Bounds on the spin states of a dimer of face-sharing t₂g ions with eight electrons

The cluster has six orbitals and eight electrons, with model parameters in eV:
- ion A: orbitals a, e and e′ at ε = 0, with e and e′ raised by 0.5; U = 5, J = 0.8
- ion B: orbitals a, e and e′ at ε = −0.5, with e and e′ raised by 0.5; U = 5, J = 0.8
Each atom has Σ εᵢnᵢ + U Σ nᵢ↑nᵢ↓, plus Kanamori's (U − 5J/2)nᵢnⱼ − 2J Sᵢ·Sⱼ + J(c†ᵢ↑c†ᵢ↓cⱼ↓cⱼ↑ + h.c.) for each pair of its orbitals. The hopping −t Σσ (c†ᵢσ cⱼσ + h.c.) has t = 0.8 for A(a)–B(a); t = −0.2 for A(e)–B(e) and A(e′)–B(e′).

E(S) is this finite model's lowest energy with total spin S, measured from 39.2 eV, the rounded minimum without hopping. Which spin is lowest, and how much of the Hilbert space does a proof need?

Bounds are rounded outwards (lower ones down, upper ones up, after a tiny safety margin that can shift even round values). Unless stated otherwise, differences and percentages come from the printed numbers.

Write n(s) for an atom with n electrons and spin s. The atomic multiplets used below are
- A: 3(1/2) at 11.057 and 12.943; 4(1) at 20.6 and 21.1; 4(0) at 22.2, 22.7 and 22.764; 5(1/2) at 35.5
- B: 3(1/2) at 9.557 and 11.443; 4(1) at 18.6 and 19.1; 4(0) at 20.2, 20.7 and 20.764; 5(1/2) at 33

Sort the states of spin S into classes by the multiplet on each atom. If a state's parts have lengths xₖ, then ⟨H⟩ ≥ Σ fₖxₖ² − 2Σ τₖₗxₖxₗ, where fₖ is class k's atomic energy and τₖₗ, for l < k, is the norm of the hopping between two classes. So this comparison matrix's lowest eigenvalue bounds E(S) from below. H also conserves the parity of the electron count in each of {A(a), B(a)}, {A(e), B(e)} and {A(e′), B(e′)}, so each parity sector can have its own matrix, and E(S) is at least the least of their bounds. Numerically a lowest state lies in (even, even, even) for S = 0, 1 and 2. There the matrix has 26 classes for S = 0, 14 classes for S = 1 and two classes for S = 2, of which the table lists the main ones.

class | A B | f | τ to earlier rows, S = 0 | τ to earlier rows, S = 1 | τ to earlier rows, S = 2 | x² at the bound, S = 0 | true weight
1 | 4(1) 4(1) | 0 | – | – | – | 0.967 | 0.992
2 | 4(1) 4(1) | 1 | – | – | – | 0.019 | 0.0004
3 | 4(0) 4(1) | 1.6 | no such state | – | no such state | – | –
4 | 4(1) 4(0) | 1.6 | no such state | – | no such state | – | –
5 | 4(0) 4(1) | 2.6 | no such state | – | no such state | – | –
6 | 4(1) 4(0) | 2.6 | no such state | – | no such state | – | –
7 | 4(0) 4(0) | 3.2 | – | no such state | no such state | 0.0002 | 0.0001
8 | 4(0) 4(0) | 22.2 + 20.764 − 39.2 = 3.764 | – | no such state | no such state | 0.0001 | <10⁻⁵
9 | 4(0) 4(0) | 22.764 + 20.2 − 39.2 = 3.764 | – | no such state | no such state | 0.0001 | <10⁻⁵
10 | 4(0) 4(0) | 4.2 | – | no such state | no such state | 0.0004 | <10⁻⁵
11 | 3(1/2) 5(1/2) | 4.857 | 0.303 to 1, 0.475 to 2, 0.247 to 7, 0.129 to 8, 0.222 to 9, 0.274 to 10 | 0.247 to 1, 0.388 to 2, 0.175 to 3, 0.175 to 4, 0.274 to 5, 0.274 to 6 | no such state | 0.006 | 0.004
12 | 5(1/2) 3(1/2) | 5.857 | 0.303 to 1, 0.475 to 2, 0.247 to 7, 0.222 to 8, 0.129 to 9, 0.274 to 10 | 0.247 to 1, 0.388 to 2, 0.175 to 3, 0.175 to 4, 0.274 to 5, 0.274 to 6 | no such state | 0.004 | 0.003
13 | 3(1/2) 5(1/2) | 6.743 | 0.168 to 1, 0.857 to 2, 0.137 to 7, 0.0715 to 8, 0.0955 to 9, 0.495 to 10 | 0.137 to 1, 0.700 to 2, 0.0970 to 3, 0.0970 to 4, 0.495 to 5, 0.495 to 6 | no such state | 0.002 | 0.0005
14 | 5(1/2) 3(1/2) | 7.743 | 0.168 to 1, 0.857 to 2, 0.137 to 7, 0.0955 to 8, 0.0715 to 9, 0.495 to 10 | 0.137 to 1, 0.700 to 2, 0.0970 to 3, 0.0970 to 4, 0.495 to 5, 0.495 to 6 | no such state | 0.001 | 0.0004
the rest | … | … | … | … | … | 0.0004 | 0.00003

With their entries unrounded, the whole matrices' lowest eigenvalues are at least −0.0577, −0.0363 and −0.0001. Next, keep all states below a cut in f. Alone they give an upper bound. Keeping their coupling to the rest, whose own block is replaced by floors from its comparison matrix, gives a lower bound. For S = 0 the cuts keep 5, 9, 53 and 93 of 105 states. The last row is a verified diagonalization, and the others took 0.5 s in all.

method | E(0) | E(1) | E(2)
classes by charge alone | ≥ −0.579 | ≥ −0.879 | ≥ −0.398
classes by multiplet | ≥ −0.058 | ≥ −0.038 | ≥ −0.001
classes by multiplet and parity | ≥ −0.058 | ≥ −0.037 | ≥ −0.001
cut at 1 eV | [−0.058, 0.001] | [−0.037, 0.001] | [−0.001, 0.001]
cut at 3 eV | [−0.058, 0.001] | [−0.029, 0.001] | [−0.001, 0.001]
cut at 6 eV | [−0.044, −0.038] | [−0.029, −0.024] | [−0.001, 0.001]
cut at 10 eV | [−0.043, −0.042] | [−0.029, −0.028] | [−0.001, 0.001]
all states | [−0.0430, −0.0429] | [−0.0283, −0.0282] | [−0.0001, 0.0001]

For S = 0 the multiplet bound in the sector shown misses the last row's upper end by 0.0148 eV, or 34% of |E(0)|, which measures the gain from hopping. Making the true state's couplings between classes all negative accounts for 90% of the unrounded slack; that part is interference around loops of classes. The ground state is a singlet, and the triplet is 14.6 to 14.8 meV higher. Given its upper bound, the rows down to classes by multiplet already exclude the other spins shown. Successive intervals from S = 0 are in the ratio 1 : 1.93, where a Heisenberg coupling gives 1 : 2 and pure double exchange gives equal ones.

With every hopping scaled, the bound by multiplet and parity and a numerical eigenvector give these brackets.

factor | E(0) | E(1) | E(2) | width/|E(0)|
0.25 | [−0.00270, −0.00265] | [−0.00179, −0.00176] | [−0.00001, 0.00001] | –
0.5 | [−0.01131, −0.01062] | [−0.00746, −0.00706] | [−0.00001, 0.00001] | 6.5%
1.5 | [−0.237, −0.099] | [−0.357, −0.064] | [−0.20544, −0.20543] | 139%
2 | [−0.784, −0.365] | [−1.036, −0.387] | [−0.60937, −0.60936] | 115%